Bounds on the magnetization curve of the spin-1/2 Heisenberg antiferromagnet on a partly triangle-decorated square-octagon lattice, J = (1, 1, 1)

Spins 1/2 sit on the infinite square-octagon lattice with an extra site joined to both ends of each bond of one kind. Its 2D cell has eight sites (A1 to A4, B1 to B4), and A4(0,−1) is A4 shifted by (0,−1) cells. Each cell's 14 bonds form three symmetry classes:
class 1, J₁ = 1: A1–A2, A1–A3, A2–A4, A3–A4 (original bonds, making squares)
class 2, J₂ = 1: A1–B1, A1–B4, A2–B1, A2–B2, A3–B3, A3–B4, A4–B2, A4–B3 (making octagons)
class 3, J₃ = 1: A1–A4(0,−1), A2–A3(−1,0) (original bonds, making dimers)
H = Σ J Sᵢ·Sⱼ − h Σ Sᶻᵢ counts each bond once, with ħ = 1. Bound the ground-state energy per site e at every h ≥ 0, and the field h* at which all spins become polarized.

Decimal bounds and ranges are rounded outwards (lower ends down, upper ends up). Gaps come from the rounded bounds.

Let c₁, c₂, c₃ be the mean of ⟨S·S⟩ over each class, and m that of ⟨Sᶻ⟩, which by site letter is m = (1/2)m(A) + (1/2)m(B). Then e = (1/2)c₁ + c₂ + (1/4)c₃ − hm. A piece with total spin T has Tᶻ ≤ T, so any rising line under its levels, plotted against T, is an operator inequality in Tᶻ. Averaged over the piece's symmetry copies, it holds for these means in any state. S₁, S₂, … are a piece's spins as listed, and a sum of spins shares its letter with its quantum number.

The bond A1–A2 has levels −3/4, 1/4 at T = 0, 1, so c₁ ≥ max[−3/4, 2m(A) − 3/4].
The bond A1–B1 likewise gives c₂ ≥ max[−3/4, m(A) + m(B) − 3/4].
The bond A1–A4(0,−1) likewise gives c₃ ≥ max[−3/4, 2m(A) − 3/4].
(a) On the triangle {A1, A2, B1}, T = S₁+S₂+S₃ gives S₁·S₂ + S₁·S₃ + S₂·S₃ = (1/2)T(T+1) − 9/8. Its lowest level for each T is −3/4, 3/4 at T = 1/2, 3/2, and Tᶻ averages to 2m(A) + m(B). So
  c₁ + 2c₂ ≥ max[−3/4, 3m(A) + (3/2)m(B) − 3/2].
(b) On the tailed triangle {A1, A4(0,−1), A2, B1}, K = S₃+S₄, L = S₂+K and T = S₁+L give 2S₁·L + S₃·S₄ = T(T+1) − L(L+1) + (1/2)K(K+1) − 3/2. Its lowest level for each T is −9/4, −9/4, 7/4 at T = 0, 1, 2, and Tᶻ averages to 3m(A) + m(B). So
  2c₁ + 3c₂ + 2c₃ ≥ max[−9/4, 12m(A) + 4m(B) − 25/4].

Minimizing e under these, with c₁ ≤ 1/4, c₂ ≤ 1/4, c₃ ≤ 1/4, |m(A)| ≤ 1/2 and |m(B)| ≤ 1/2, gives a broken line:
h | optimal c₁, c₂, c₃ | optimal m(A), m(B) | e ≥
0 to 1/4 | 1/4, −1/2, −5/8 | 1/16, 3/16 | −17/32 − (1/8)h
1/4 to 7/4 | −1/4, −1/4, −1/2 | 0, 1/2 | −1/2 − (1/4)h
7/4 to 4 | −7/36, −7/36, −23/36 | 1/18, 1/2 | −65/144 − (5/18)h
above 4 | 1/4, 1/4, 1/4 | 1/2, 1/2 | 7/16 − (1/2)h
As e is concave in h, and its slope is at least −1/2, only the corners need proof, each by a positive combination of the inequalities:
  h = 0: e = (1/16)(−c₁) + (5/16)(c₁ + 2c₂) + (1/8)(2c₁ + 3c₂ + 2c₃) ≥ −1/64 − 15/64 − 9/32 = −17/32
  h = 1/4: e = (1/8)(c₂ − m(A) − m(B)) + (1/4)(c₁ + 2c₂) + (1/8)(2c₁ + 3c₂ + 2c₃) ≥ −3/32 − 3/16 − 9/32 = −9/16
  h = 7/4: e = (3/8)(−m(B)) + (1/8)(c₂ − m(A) − m(B)) + (1/8)(2c₁ + 4c₂ − 6m(A) − 3m(B)) + (1/8)(2c₁ + 3c₂ + 2c₃) ≥ −3/16 − 3/32 − 3/8 − 9/32 = −15/16
  h = 4: e = (5/4)(−m(B)) + (1/4)(c₃ − 2m(A)) + (1/4)(2c₁ + 4c₂ − 6m(A) − 3m(B)) ≥ −5/8 − 3/16 − 3/4 = −25/16

Trial states give upper bounds. In the cone state the spins have azimuth 0° at A1, 120° at A2, 120° at A3, 0° at A4, 240° at B1, 240° at B2, 240° at B3, 240° at B4, advancing by 180° and 180° per cell along the axes, and one polar angle θ. So e ≤ −(1/4) sin²θ + (7/16) cos²θ − (1/2)h cos θ, which is least at cos θ = (4/11)h, up to 1.
State 1 has each class-1 square at its lowest level with T = Tᶻ = 0, and the other spins up: c₁ = −1/2, c₂ = 0, c₃ = 0 and m = 1/4, so e ≤ −1/4 − (1/4)h.
State 2 has each class-1 square at its lowest level with T = Tᶻ = 1, shared equally by its sites, and the other spins up: c₁ = −1/4, c₂ = 1/8, c₃ = 1/16 and m = 3/8, so e ≤ 1/64 − (3/8)h.
State 3 has all spins up: c₁ = 1/4, c₂ = 1/4, c₃ = 1/4 and m = 1/2, so e ≤ 7/16 − (1/2)h.

The pieces are added one at a time below. Gaps are relative to 0.250, the size of the trial energy at h = 0. The last column is what the inequalities allow once e is at most the trial energy, before that is rounded.
h | e ≥ from bonds | with (a) | with (b) | e ≤ | gap | m over its saturated value
0 | −1.313 | −0.563 | −0.532 | −0.250 (state 1) | 113% | ≤ 0.66
1 | −1.313 | −0.813 | −0.750 | −0.500 (state 1) | 100% | ≤ 0.71
2 | −1.313 | −1.063 | −1.007 | −0.750 (state 1) | 103% | 0.21 to 0.82
3 | −1.563 | −1.313 | −1.285 | −1.109 (state 2) | 70% | 0.39 to 0.91

Above h = 4 the lower bound equals the polarized state's energy, so h* ≤ 4. The cone is lower than that state up to h = 11/4. Small tilts εu, with u = −1, 1, 1, −1, 0, 0, 0, 0 on A1, A2, A3, A4, B1, B2, B3, B4 and reversed with each step along the first or second axis, do better. As Σ(uᵢ − uⱼ)² is 16, 8 and 8 by class, they change a cell's energy by ε²/2 times hΣSᵢuᵢ² − ΣJSᵢSⱼ(uᵢ − uⱼ)² = 2h − 8, which is negative for h < 4. So h* = 4 exactly.